Ground state of 27 particles with the Yukawa repulsion exp(−r)/r in a 2D Mexican-hat trap

27 identical classical particles move in 2 dimensions, each with the energy U = ρ⁴/4 − ρ²/2 at distance ρ from the centre. Each of the 351 pairs adds v = exp(−r)/r, with r the straight-line distance. Enclose the lowest energy E₀ over all configurations.

Bounds are rounded outwards (lower ones down, upper ones up). Gaps come from the printed bounds.

The tangent in r² at r = 2.1 gives v ≥ 0.14869 − 0.020496r² (rounded outwards). As Σ_pairs r² ≤ 27 Σρ², each particle is left with U − 0.553392ρ² ≥ −1.1097, and E₀ ≥ 22.2. A regular 27-gon at ρ = 1.69 has the distances 0.392, 0.779, 1.156, 1.517, 1.857, 2.173, 2.459, 2.711, 2.927, 3.104, 3.238, 3.329, 3.374. Unrounded, they give v = 1.72, 0.588, 0.272, 0.145, 0.0840, 0.0524, 0.0348, 0.0245, 0.0183, 0.0145, 0.0121, 0.0108, 0.0101, with U = 0.6113, so E₀ ≤ 97.2.

The best of 600 numerical descents (one mirror line), with its particles grouped by ρ, and with distances and energies from the unrounded positions:
particles | ρ | azimuths φ (°) | nearest r | ΣU | Σv within
2 | 0.383 | 79 259 | 0.766 | −0.1361 | 0.6063
9 | 1.04 to 1.17 | 29 69 109 149 189 228 269 309 349 | 0.68 to 0.73 | −2.0948 | 8.1502
16 | 1.78 to 1.86 | 0 22 45 67 90 113 136 158 180 202 224 247 270 293 316 338 | 0.68 to 0.72 | 16.5929 | 16.2632
Pairs between rows add 5.7692 (1 with 2), 3.1022 (1 with 3), 23.1141 (2 with 3). The total, verified and rounded up, gives E₀ ≤ 71.368.

Let K(x, x′) = Σ_m K_m(ρ, ρ′) cos m(φ − φ′). If each K_m is a positive semidefinite form in a few functions of ρ, then Σ_ij K, with i = j included, is a sum of squares. Subtracting it and sharing the one-body terms among the pairs gives E₀ ≥ 351 min [v − 2K(x, x′) + W(x) + W(x′)] with W = [U − K(x, x)]/26. With functions adapted to the trial configuration above, a semidefinite program picks K at sampled positions, and the minimum is then bounded rigorously on small cells, and far out by the growth of U. Its dual, the relaxed optimum, is a pair distribution that no configuration need have. The table gives its (uncertified) particle count and mean ρ in zones cut midway between the rows above. Gaps are relative to 27a|v′(a)| = 32.4, with a = 0.702 the median nearest distance.
functions for m = 0, 1, … | relaxed optimum | lower bound | gap | seconds
4 2 2 1 1 | 2.67 at 0.59, 1.4 at 1.17, 22.93 at 1.63 | 54.6 | 52% | 5.9
5 3 3 2 2 1 1 1 | 1.73 at 0.42, 5.84 at 1.04, 19.43 at 1.71 | 65.16 | 19% | 6.1
6 5 4 4 3 3 2 2 2 1 1 1 | 1.56 at 0.36, 7.47 at 1.01, 17.97 at 1.76 | 70.08 | 4.0% | 7.0
8 7 6 6 5 5 4 4 4 3 3 2 2 2 1 1 1 1 | 2.37 at 0.45, 8.97 at 1.14, 15.66 at 1.81 | 71.219 | 0.46% | 16
11 9 9 8 8 7 7 6 6 6 5 5 4 4 4 3 3 2 2 2 2 1 1 1 | 2.24 at 0.42, 8.99 at 1.13, 15.77 at 1.81 | 71.271 | 0.30% | 30

A harmonic costs nothing on a thin ring where its own sum vanishes. On the trial's largest row, the unrounded angles give Σ_ij cos m(φ − φ′) = 2×10⁻⁷, 0.03, 2×10⁻⁵, 5×10⁻⁵, 0.0007, 9×10⁻⁷, 0.02, 1×10⁻⁶, 0.03, 4×10⁻⁶, 0.002, 0.0005, 0.0005, 1.35 for m = 1 to 14. Most of the best kernel's gap of 0.097 is lost in passing from sampled positions to whole cells.

The number n of particles with ρ < 0.6875 is 2 in the trial and 2.24 in the best kernel's relaxed optimum. Once n is fixed, pairs with two, one or no particles there can have separate minima. For n = 2 a new kernel gives 1 × 0.19287 + 50 × 0.20193 + 300 × 0.203303 ≥ 71.280. One more kernel is made for n = 0 to 1 together and one for n = 3 to 27 together (164 s in all), and each n takes the best bound from any kernel, the earlier ones included:
n | E, at least
0 | 71.513
1 | 71.371
2 | 71.280
3 | 71.313
4 | 71.420
5 to 27 | 71.538
Bounds above 71.368 rule out all but n = 2 and 3 for a ground state. In all, 71.280 ≤ E₀ ≤ 71.368, a gap of 0.27% against the tangent's 152%.